Two bosons and an impurity in a one-dimensional trap

Two identical bosons A of mass 1 and an atom B of mass 4 move on a continuous line, each in a harmonic trap with ħ = ω = 1. Pairs repel by gδ(x − x′), with g(AA) = 3 and g(AB) = 5. E is the third level of odd parity of the internal motion, without the centre of mass's ½.

Bounds are rounded outwards (lower ones down, upper ones up). Gaps come from the printed numbers.

In mass-scaled coordinates this is a plane oscillator, where a pair of reduced mass μ makes a δ line of strength γ = g√μ: 3√(1/2) = 2.1213 for AA and 5√(4/5) = 4.4721 for AB. Each ordering fills a wedge of angle φ, with cos²φ = (1/2) × (4/5)/1² = 2/5 (50.768°) for AAB and cos²φ = (4/5) × (4/5)/4² = 1/25 (78.463°) for ABA. Free levels are 2, 4, 4, 6, 6, 6, 8, 8, …, and hard cores on all three pairs give 3 + 180°/50.768° in AAB, so 4 ≤ E ≤ 6.546.

In the free states with (3, 0) and (1, 2) quanta along and across AA, √π V = 2.1213 × [[1, 0], [0, 1/2]] + 2 × 4.4721 × [[7/25, 0], [0, 14/25]] ≈ [[4.626, 0], [0, 6.069]], with eigenvalues 4.626 and 6.069, so first order estimates 4 + 6.069/√π = 7.424, beyond even the hard-core value.

Weinstein weakens each line by letting it act on only n Hermite modes. With G their free resolvent, each negative eigenvalue of 1/γ + G(ε) is a level lifted above ε. Take ε = 4.81 and the mode x exp(−x²/2), which leaves 3.31 for the motion across. On one line G = Γ(−1.405)/2Γ(−0.905) = −0.1189. Between lines whose directions differ by θ, √π G = Σⱼ C(2j, j) 4⁻ʲ cos²ʲ⁻¹θ (cos²θ − 2j sin²θ)/(2j + 2 − ε):
AA and AB, θ = 50.768°: √(2/5) × [−1/2.81 + (2/5)/0.81 − (3/10)/1.19 − (4/25)/3.19 − (77/1000)/5.19 + …], so the whole series gives G = −0.0666
AB and the other AB, θ = 180° − 78.463°: −√(1/25) × [−1/2.81 + (47/50)/0.81 − (57/1000)/1.19 − 0.00286/3.19 − 0.000134/5.19 + …], so G = −0.0853.
On AA and the normalized sum of the AB modes (whose coupling to AA gains √2), 1/γ + G = [[0.4714 − 0.1189, −0.0942], [−0.0942, 0.2236 − 0.1189 − 0.0853]], with eigenvalues −0.0054 and 0.377. Of three free levels under 4.81, two can stay, so E ≥ 4.81. At 4.86, [[0.386, −0.112], [−0.112, 0.060]] lifts zero of three, too few.

Rayleigh–Ritz with polynomials in each wedge's polar coordinates gives upper bounds. Gaps are relative to the shift from 4, about 1.40.
n | trial functions | lower | upper | gap | time
1 | hard cores | 4.81 | 6.55 | 124% | 80 ms
2 | hard cores | 5.24 | 6.55 | 94% | 80 ms
4 | 40 | 5.3953 | 5.4003 | 0.36% | 0.098 s
8 | 84 | 5.39904 | 5.39940 | 0.026% | 0.13 s
16 | 180 | 5.399347 | 5.399392 | 0.0032% | 0.25 s
32 | 288 | 5.3993847 | 5.3993912 | 0.00046% | 0.59 s
So 5.3993847 ≤ E ≤ 5.3993912. Eight modes give 5.173 without AA (whose trial ⟨V⟩ is 0.451) and 4.599 without AB (whose trial ⟨V⟩ is 0.223).

The same methods enclose the other low levels of this symmetry.
level | free | bounds (lower at n = 8) | all cores hard
lowest | 2 | [3.504449, 3.504533] | 1 + 180°/50.768° ≈ 4.546 in AAB
second | 4 | [5.236856, 5.236866] | 1 + 360°/78.463° ≈ 5.588 in ABA
fourth | 6 | [6.829353, 6.829358] | 3 + 360°/78.463° ≈ 7.588 in ABA
fifth | 6 | [7.208109, 7.208176] | 1 + 360°/50.768° ≈ 8.091 in AAB
sixth | 6 | [7.31880, 7.31973] | 5 + 180°/50.768° ≈ 8.546 in AAB

Scaling all couplings:
g(AA), g(AB) | lower at n = 16 | upper
0.3, 0.5 | 4.3038075 | 4.3038077
1.5, 2.5 | 4.9798388 | 4.9798459
6, 10 | 5.839597 | 5.839644
30, 50 | 6.385198 | 6.385212